Seven quantum particles joined as a network of 12 bonds: bounds from springs

Seven distinguishable particles of mass 1 move in the three-dimensional continuum at zero total momentum. They are bonded along 12, 13, 14, 15, 16, 23, 24, 25, 34, 36, 37, 67, and H = Σpᵢ²/2mᵢ + Σ_bonds v(r), with ħ = 1. Bound the ground-state energy E for v = −1/√r and v = r.

Bounds are rounded outwards (lower ones down, upper ones up), and the constants in their formulas in the safe direction. Percentages come from the printed numbers.

If the kinetic energy is at least Σap², with each p conjugate to its bond, then E is at least the sum of the lowest levels e(a) of ap² + v. The naive split divides each particle's 1/2m equally among its bonds. Any springs kr²/2 on the bonds give a split that wastes nothing: if their ground state has ⟨r²⟩ = (3/2)D on a bond, then a = kD²/2 and p = Σₗ⟨rₗ·r⟩pₗ/⟨r²⟩ (optimized Hall–Post). In the tables D, a and e are rounded down in turn, and sums count each bond of a row. For k = 1 the normal modes' z = ω² solve z⁶ − 24z⁵ + 230z⁴ − 1118z³ + 2880z² − 3684z + 1799 = 0, and are 1.26, 2.35, 3.42, 4.78, 5.93, 6.26, so Σω = ΣD ≈ 11.63.
bonds | naive a | D | a
12 | 1/10 + 1/8 = 9/40 | 0.86586 | 0.37485
13 | 1/10 + 1/10 = 1/5 | 0.84081 | 0.35348
14 | 1/10 + 1/6 = 4/15 | 0.93320 | 0.43543
15 | 1/10 + 1/4 = 7/20 | 1.04533 | 0.54635
16 | 1/10 + 1/6 = 4/15 | 0.98150 | 0.48167
23 | 1/8 + 1/10 = 9/40 | 0.90235 | 0.40711
24 | 1/8 + 1/6 = 7/24 | 0.96396 | 0.46460
25 | 1/8 + 1/4 = 3/8 | 1.06410 | 0.56615
34 | 1/10 + 1/6 = 4/15 | 0.94334 | 0.44494
36 | 1/10 + 1/6 = 4/15 | 0.93672 | 0.43872
37 | 1/10 + 1/4 = 7/20 | 1.05483 | 0.55633
67 | 1/6 + 1/4 = 5/12 | 1.09658 | 0.60124

For v = −1/√r, scaling gives e(a) ≥ −0.438042/a^(1/3). The best springs obey k ∝ 1/D^(5/4), solved by iteration (0.06 s) and rounded.
bond | naive e | e at k = 1 | tuned k | D | a | e
12 | −0.7203 | −0.6076 | 0.95 | 0.9343 | 0.4146 | −0.5875
13 | −0.7491 | −0.6196 | 1 | 0.8946 | 0.4001 | −0.5945
14 | −0.6806 | −0.5780 | 0.86 | 1.0097 | 0.4383 | −0.5767
15 | −0.6216 | −0.5359 | 0.65 | 1.2619 | 0.5175 | −0.5457
16 | −0.6806 | −0.5589 | 0.76 | 1.1117 | 0.4696 | −0.5636
23 | −0.7203 | −0.5911 | 0.91 | 0.9672 | 0.4256 | −0.5824
24 | −0.6606 | −0.5656 | 0.82 | 1.0516 | 0.4534 | −0.5702
25 | −0.6075 | −0.5296 | 0.63 | 1.2911 | 0.5250 | −0.5430
34 | −0.6806 | −0.5738 | 0.85 | 1.0203 | 0.4424 | −0.5749
36 | −0.6806 | −0.5765 | 0.8 | 1.0708 | 0.4586 | −0.5681
37 | −0.6216 | −0.5327 | 0.62 | 1.3093 | 0.5314 | −0.5409
67 | −0.5865 | −0.5190 | 0.58 | 1.3881 | 0.5587 | −0.5319
Summing over bonds gives E ≥ −8.0099 (naive), −6.7883 (k = 1) and −6.7794 (tuned k). Parabolas α + 0.059 kr²/2 that touch v lie above it, so envelope theory gives Σα + (3/2)Σω ≤ −9.3004 + 15.3192 × √0.059, and E ≤ −5.5793. A Gaussian with variances sD has ⟨H⟩ ≤ 3.8298/s − 10.086/s^(1/4), so E ≤ −6.5807 at s = 1.75. Write it as exp(−ρ²/4s). Any function of this hyperradius ρ sees at most −0.85107∇² − 20.407/√ρ in 18 dimensions, the operator that reproduces those terms, so E ≤ −6.6167.
Thus −6.7794 ≤ E ≤ −6.6167. Relative to the best upper bound, the three splits fall short by 21%, 2.6% and 2.5%, and the envelope misses by 16%. Tuning the springs closes 5% of the gap left at k = 1.

For v = r, scaling gives e(a) ≥ 2.3381 a^(1/3). The best springs obey k ∝ 1/√D, solved by iteration (0.06 s) and rounded.
bond | naive e | e at k = 1 | tuned k | D | a | e
12 | 1.422 | 1.68583 | 0.98 | 0.88917 | 0.38740 | 1.70444
13 | 1.367 | 1.65317 | 1 | 0.85847 | 0.36848 | 1.67623
14 | 1.504 | 1.77215 | 0.95 | 0.95919 | 0.43702 | 1.77431
15 | 1.647 | 1.91140 | 0.88 | 1.10600 | 0.53822 | 1.90187
16 | 1.504 | 1.83279 | 0.92 | 1.01876 | 0.47742 | 1.82738
23 | 1.422 | 1.73287 | 0.96 | 0.92558 | 0.41121 | 1.73867
24 | 1.550 | 1.81087 | 0.93 | 0.99497 | 0.46033 | 1.80531
25 | 1.686 | 1.93422 | 0.87 | 1.12859 | 0.55406 | 1.92035
34 | 1.504 | 1.78496 | 0.94 | 0.97047 | 0.44265 | 1.78189
36 | 1.504 | 1.77661 | 0.94 | 0.97384 | 0.44573 | 1.78602
37 | 1.647 | 1.92297 | 0.88 | 1.11877 | 0.55072 | 1.91649
67 | 1.746 | 1.97338 | 0.86 | 1.17053 | 0.58916 | 1.96008
Summing over bonds gives E ≥ 18.503 (naive), 21.79122 (k = 1) and 21.79304 (tuned k). Parabolas α + 0.844 kr²/2 that touch v lie above it, so envelope theory gives Σα + (3/2)Σω ≤ 7.696 + 16.750 × √0.844, and E ≤ 23.085. A Gaussian with variances sD has ⟨H⟩ ≤ 4.1874/s + 19.219 √s, so E ≤ 21.856 at s = 0.575. Functions of its hyperradius see at most −0.93054∇² + 4.5933 ρ in 18 dimensions, so E ≤ 21.843.
Thus 21.79304 ≤ E ≤ 21.843. Relative to the best upper bound, the three splits fall short by 15%, 0.24% and 0.23%, and the envelope misses by 5.7%. Tuning the springs closes 4% of the gap left at k = 1.